First hole band in a continuum model of twisted bilayer WSe₂ at 1.5°, with a 5 meV bias

Take a moiré period of 12.7 nm and a mass of 0.43 mₑ, rounded so that a wave p = (h, j), in reciprocal vectors 60° apart, costs 29|p|² = 29(h² + hj + j²) meV. Summing over g = (1, 0), (−1, 1), (0, −1), and with illustrative couplings, one valley's holes see −42 Σ cos(g·r + 90°) + 2.5 in layer 1 and −42 Σ cos(g·r − 90°) − 2.5 in layer 2. Tunnelling out of layer 2 multiplies by −6 Σ exp(iq·r), over q = (−1/3, −1/3), (2/3, −1/3), (−1/3, 2/3). Bloch vector k has p = k + G + K in layer 1 and k + G − K in layer 2, with K = (1/3, 1/3). G is any reciprocal vector. With bands E₁(k) ≤ E₂(k) ≤ …, bound the first one's width W and the gap Δ = min E₂ − max E₁, and test whether the band is topological.

Bounds not marked as approximate are rounded outwards (lower ones down, upper ones up), scaled squared distances up and margins down. Percentages and bounds on W and Δ come from the printed numbers.

The potential is at least −111.7 and the tunnelling at most 18 in norm, so H ≥ 29|p|² − 129.7. Using that on the waves beyond a cutoff, in the Schur complement, gives a lower matrix to set against Ritz's. At Γ and ±K, combine each wave with its turns by 120°, which takes (1, 0) to (−1, 1), and by 240°, weighted by 1, ωᵐ and ω²ᵐ, with ω = exp(2πi/3). H conserves this rotation index m, and the waves with |p|² ≤ 1/3 give these small matrices:

k | m | layer: diagonal entry | size of coupling | lowest level ≤ | with more waves
Γ | 0 | 1: 29/3 + 2.5 − 42 cos 90° = 73/6; 2: 29/3 − 2.5 − 42 cos 90° = 43/6 | 12 | −2.590 | [−17.069, −17.068]
Γ | 1 | 1: 29/3 + 2.5 − 42 cos 210° ≈ 48.540; 2: 29/3 − 2.5 − 42 cos 210° ≈ 43.540 | 6 | 39.540 | [−15.169, −15.168]
Γ | 2 | 1: 29/3 + 2.5 − 42 cos 330° ≈ −24.206; 2: 29/3 − 2.5 − 42 cos 330° ≈ −29.206 | 6 | −33.206 | [−59.635, −59.634]
K | 0 | 1: 29/3 + 2.5 − 42 cos 90° = 73/6; 2: −2.5 | 6√3 | −7.885 | [−59.699, −59.698]
K | 1 | 1: 29/3 + 2.5 − 42 cos 330° ≈ −24.206 | – | −24.206 | [−54.612, −54.611]
K | 2 | 1: 29/3 + 2.5 − 42 cos 210° ≈ 48.540 | – | 48.540 | [−14.130, −14.129]
−K | 0 | 1: 2.5; 2: 29/3 − 2.5 − 42 cos 90° = 43/6 | 6√3 | −5.817 | [−54.725, −54.724]
−K | 1 | 2: 29/3 − 2.5 − 42 cos 330° ≈ −29.206 | – | −29.206 | [−59.596, −59.595]
−K | 2 | 2: 29/3 − 2.5 − 42 cos 210° ≈ 43.540 | – | 43.540 | [−14.467, −14.466]

In the whole zone |k| ≤ 1/√3, and one lower matrix serves for all levels below −53 if the omitted waves lie higher:

waves | omitted waves at least | upper − lower for E₁ and E₂ at the corners
24 | 29(√(13/3) − 1/√3)² − 129.7 ≈ −64 | no bound
42 | 29(√(19/3) − 1/√3)² − 129.7 ≈ −21 | up to about 8.9
72 | 29(√(31/3) − 1/√3)² − 129.7 ≈ 72 | up to about 0.16
108 | 29(√(49/3) − 1/√3)² − 129.7 ≈ 218 | up to about 0.0026
180 | 29(√(76/3) − 1/√3)² − 129.7 ≈ 446 | up to about 4.0×10⁻⁶

The rotations and a mirror with complex conjugation leave 1/6 of the zone, a triangle with corners Γ = (0, 0), K′ = (2/3, −1/3) and K = (1/3, 1/3) (K′ is equivalent to −K). Cut it into cells, and let μ ≤ E₁ be the lower matrix's least eigenvalue. For any point c, μ − 29|k − c|² is concave in k, so its least value at the corners bounds the whole cell. With rounded entries, four triangles give E₁ ≥ −61.511:

corners | μ there | c | 29 × squared distance to c | least difference
Γ, (1/3, −1/6), (1/6, 1/6) | −59.635, −59.625, −59.659 | (0.17, 0) | 0.839, 0.790, 0.790 | −60.474
(1/6, 1/6), (1/3, −1/6), K | −59.659, −59.625, −59.699 | (0.33, 0.09) | 0.581, 1.886, 1.741 | −61.511
(1/3, −1/6), (1/2, 0), K | −59.625, −59.647, −59.699 | (0.33, 0.09) | 1.886, 0.630, 1.741 | −61.511
(1/3, −1/6), K′, (1/2, 0) | −59.625, −59.596, −59.647 | (0.5, −0.16) | 0.840, 0.840, 0.743 | −60.465

From above, freeze each cell's lowest state at its centre. Its energy is convex in k, so the corners prove E₁ ≤ −57.722:

corners | frozen state's energy there
Γ, (1/3, −1/6), (1/6, 1/6) | −58.826, −58.824, −58.845
(1/6, 1/6), (1/3, −1/6), K | −59.395, −57.730, −57.836
(1/3, −1/6), (1/2, 0), K | −57.722, −59.380, −57.844
(1/3, −1/6), K′, (1/2, 0) | −58.814, −58.776, −58.827

E₂ is bounded from below like E₁, after adding to the lower matrix a large multiple of the projector on the centre's lowest state, which has rank one. Conversely, E₁ ≤ −59.69841 at K, E₁ ≥ −59.59519 at K′ and E₂ ≤ −54.72467 at K′, so Δ ≤ 4.87052 and W ≥ 0.10322. The slack is the distance to that, as a share of it. Now bisect the worst cell repeatedly, each half keeping its parent's bound if that is better. Here the corner values and distances aren't rounded.

triangles, at most | min E₁ ≥ | max E₁ ≤ | min E₂ ≥ | W ≤ | slack | time
4 | −61.475 | −57.722 | −56.445 | 3.753 | 3536% | 1.1 s
16 | −60.134 | −59.125 | −55.133 | 1.009 | 878% | 3.9 s
64 | −59.780 | −59.484 | −54.765 | 0.296 | 187% | 16 s
256 | −59.6989 | −59.5903 | −54.7247 | 0.1086 | 5.2% | 63 s
1024 | −59.69842 | −59.59517 | −54.72469 | 0.10325 | 0.029% | 160 s

So 0.10322 ≤ W ≤ 0.10325 and 4.87048 ≤ Δ ≤ 4.87052 meV. The band is isolated, with Δ/W ≥ 47, and has m = 2, 0 and 1 at Γ, K and −K. Up to sign, their sum is the Chern number modulo 3, so that is a multiple of 3, perhaps zero.

As the bias (half of which is added to layer 1, and half taken from the last layer) varies from its 5 meV, these are the lowest state's m and the least margin by which it lies below the next:

bias | Γ | K | −K
0 | 2, by 0.94 | 0, by 0.10 | 0, by 0.10
5 | 2, by 5.0 | 0, by 5.0 | 1, by 4.8
15 | 2, by 14 | 0, by 15 | 1, by 14
40 | 2, by 39 | 0, by 39 | 1, by 39
80 | 2, by 44 | 0, by 46 | 1, by 44

So bands 1 and 2 touch at −K between 0 and 5.